Temple–Kato bounds from the top down for a well between two plateaus

(a) A particle on the line has H = −d²/dx² + V with V = 8 tanh⁴x − tanh²x − 2 tanh x (ħ²/2m = 1). E₀ < E₁ < … are its levels. Starting from a crude lower bound on E₂, enclose E₁ and then E₀.
(b) As in (a), with V = 12 tanh⁴x − tanh²x − 2 tanh x.

Bounds are rounded outwards (lower ones down, upper ones up), and energy variances are rounded up. Gaps and percentages come from the rounded numbers as printed.

(a) Put t = tanh x ∈ (−1, 1), so that t′ = 1 − t² and V = 8t⁴ − t² − 2t, which tends to 9 on the left and 5 on the right.

Let E₂ mean the edge of the continuum if there is no third level. The Rosen–Morse potential V₀ = 336t²/25 − 48t/25 has levels eₙ = 336/25 − (16/5 − n)² − (576/625)/(16/5 − n)² while 16/5 − n > 2√6/5, and a continuum from 288/25. Since
  V − V₀ + 33/5 = 8t⁴ − 361t²/25 − 2t/25 + 33/5 = 8(t² − 9/10)² + (1 − t)(t/25 + 3/25) ≥ 0
min–max gives E₂ ≥ 284/25 − 33/5 = 119/25 > 19/4.

Write η for a state's mean energy and σ² for its variance. For χ = (t − 1/3)φ with φ = e^(x/2) (sech x)^(4/3), (H − 4)χ = (8t⁵ − 8t⁴/3 − 79t³/9 + 46t²/27 + 71t/36 − 1/36)φ. Averaging over the normalized φ², (n + 8/3)⟨tⁿ⁺¹⟩ = n⟨tⁿ⁻¹⟩ + ⟨tⁿ⟩, so ⟨t⟩ = 3/8, ⟨t²⟩ = 3/8, ⟨t³⟩ = 27/112, ⟨t⁴⟩ = 27/112, ⟨t⁵⟩ = 81/448, ⟨t⁶⟩ = 81/448, ⟨t⁷⟩ = 243/1664, ⟨t⁸⟩ = 243/1664, ⟨t⁹⟩ = 6561/53248 and ⟨t¹⁰⟩ = 6561/53248. Then
  ‖χ‖² = ⟨t² − 2t/3 + 1/9⟩ = 3/8 − 1/4 + 1/9 = 17/72
  (χ, (H − 4)χ) = ⟨8t⁶ − 16t⁵/3 − 71t⁴/9 + 125t³/27 + 455t²/324 − 37t/54 + 1/108⟩ = 81/56 − 27/28 − 213/112 + 125/112 + 455/864 − 37/144 + 1/108 = −149/6048
  ‖(H − 4)χ‖² = ⟨64t¹⁰ − 128t⁹/3 − 400t⁸/3 + 2000t⁷/27 + 2687t⁶/27 − 9932t⁵/243 − 46033t⁴/1458 + 3503t³/486 + 14755t²/3888 − 71t/648 + 1/1296⟩ = 6561/832 − 2187/416 − 2025/104 + 1125/104 + 8061/448 − 2483/336 − 46033/6048 + 3503/2016 + 14755/10368 − 71/1728 + 1/1296 = 3923/44928
so η₁ = 4 + (−149/6048)/(17/72) = 5563/1428 and σ₁² = (3923/44928)/(17/72) − (149/1428)² < 0.359. As (H − E₁)(H − 19/4) ≥ 0, E₁ ≥ 5563/1428 − 0.359/(19/4 − 5563/1428) > 3.475.

Now E₁ ≥ 17/5 serves in Temple's inequality for the lowest level. For ψ = φ = e^(x/2) sech²x, (H − 7/4)ψ = (8t⁴ − 7t²)φ. Averaging over the normalized φ², (n + 4)⟨tⁿ⁺¹⟩ = n⟨tⁿ⁻¹⟩ + ⟨tⁿ⟩, so ⟨t²⟩ = 1/4, ⟨t⁴⟩ = 1/8, ⟨t⁶⟩ = 5/64 and ⟨t⁸⟩ = 7/128. Then
  (ψ, (H − 7/4)ψ) = ⟨8t⁴ − 7t²⟩ = 1 − 7/4 = −3/4
  ‖(H − 7/4)ψ‖² = ⟨64t⁸ − 112t⁶ + 49t⁴⟩ = 7/2 − 35/4 + 49/8 = 7/8
so η = 7/4 − 3/4 = 1 and σ² = 7/8 − (3/4)² = 5/16. Thus E₀ ≥ 1 − (5/16)/(17/5 − 1) = 167/192 > 0.869.

Since E₀ ≤ 1, also (H − 1)(H − E₁) ≥ 0, and χ gives Kato's E₁ ≤ 5563/1428 + 0.359/(5563/1428 − 1) < 4.020.

So 0.869 ≤ E₀ ≤ 1.000, a gap of 7.5% of the zero-point energy (1.74). Numerically (uncertified) E₀ ≈ 0.9694. On the same scale the lower bound misses it by 5.8%, and the upper by 1.8%. The interval 3.475 ≤ E₁ ≤ 4.020, around the numerical 3.8558, is 19% of the numerical spacing.

(b) Put t = tanh x ∈ (−1, 1), so that t′ = 1 − t² and V = 12t⁴ − t² − 2t, which tends to 13 on the left and 9 on the right.

The Rosen–Morse potential V₀ = 63t²/4 − 7t/4 has levels eₙ = 63/4 − (7/2 − n)² − (49/64)/(7/2 − n)² while 7/2 − n > √14/4, and a continuum from 14. Since
  V − V₀ + 152/25 = 12t⁴ − 67t²/4 − t/4 + 152/25 = 12(t² − 7/10)² + (1 − t)(1/5 − t/20) ≥ 0
min–max gives E₂ ≥ 1895/144 − 152/25 = 25487/3600 > 7.

For χ = (t − 1/4)φ with φ = e^(x/2) sech²x, (H − 5)χ = (12t⁵ − 3t⁴ − 13t³ + 11t²/4 + 11t/4 − 3/16)φ. Averaging over the normalized φ², (n + 4)⟨tⁿ⁺¹⟩ = n⟨tⁿ⁻¹⟩ + ⟨tⁿ⟩, so ⟨t⟩ = 1/4, ⟨t²⟩ = 1/4, ⟨t³⟩ = 1/8, ⟨t⁴⟩ = 1/8, ⟨t⁵⟩ = 5/64, ⟨t⁶⟩ = 5/64, ⟨t⁷⟩ = 7/128, ⟨t⁸⟩ = 7/128, ⟨t⁹⟩ = 21/512 and ⟨t¹⁰⟩ = 21/512. Then
  ‖χ‖² = ⟨t² − t/2 + 1/16⟩ = 1/4 − 1/8 + 1/16 = 3/16
  (χ, (H − 5)χ) = ⟨12t⁶ − 6t⁵ − 49t⁴/4 + 6t³ + 33t²/16 − 7t/8 + 3/64⟩ = 15/16 − 15/32 − 49/32 + 3/4 + 33/64 − 7/32 + 3/64 = 1/32
  ‖(H − 5)χ‖² = ⟨144t¹⁰ − 72t⁹ − 303t⁸ + 144t⁷ + 437t⁶/2 − 185t⁵/2 − 1005t⁴/16 + 20t³ + 209t²/32 − 33t/32 + 9/256⟩ = 189/32 − 189/64 − 2121/128 + 63/8 + 2185/128 − 925/128 − 1005/128 + 5/2 + 209/128 − 33/128 + 9/256 = 41/256
so η₁ = 5 + (1/32)/(3/16) = 31/6 and σ₁² = (41/256)/(3/16) − (1/6)² = 119/144. As (H − E₁)(H − 7) ≥ 0, E₁ ≥ 31/6 − (119/144)/(7 − 31/6) = 415/88 > 4.715.

Now E₁ ≥ 14/3 serves in Temple's inequality for the lowest level. For ψ = φ = e^(x/2) (sech x)^(5/2), (H − 9/4)ψ = (12t⁴ − 39t²/4 + t/2)φ. Averaging over the normalized φ², (n + 5)⟨tⁿ⁺¹⟩ = n⟨tⁿ⁻¹⟩ + ⟨tⁿ⟩, so ⟨t⟩ = 1/5, ⟨t²⟩ = 1/5, ⟨t³⟩ = 3/35, ⟨t⁴⟩ = 3/35, ⟨t⁵⟩ = 1/21, ⟨t⁶⟩ = 1/21 and ⟨t⁸⟩ = 1/33. Then
  (ψ, (H − 9/4)ψ) = ⟨12t⁴ − 39t²/4 + t/2⟩ = 36/35 − 39/20 + 1/10 = −23/28
  ‖(H − 9/4)ψ‖² = ⟨144t⁸ − 234t⁶ + 12t⁵ + 1521t⁴/16 − 39t³/4 + t²/4⟩ = 48/11 − 78/7 + 4/7 + 4563/560 − 117/140 + 1/20 = 7113/6160
so η = 9/4 − 23/28 = 10/7 and σ² = 7113/6160 − (23/28)² = 2587/5390. Thus E₀ ≥ 10/7 − (2587/5390)/(14/3 − 10/7) = 9577/7480 > 1.280.

Since E₀ ≤ 10/7, also (H − 10/7)(H − E₁) ≥ 0, and χ gives Kato's E₁ ≤ 31/6 + (119/144)/(31/6 − 10/7) = 6767/1256 < 5.388.

So 1.280 ≤ E₀ ≤ 1.429, a gap of 7.3% of the zero-point energy (2.05). Numerically (uncertified) E₀ ≈ 1.3943. On the same scale the lower bound misses it by 5.6%, and the upper by 1.7%. The interval 4.715 ≤ E₁ ≤ 5.388, around the numerical 5.1361, is 18% of the numerical spacing.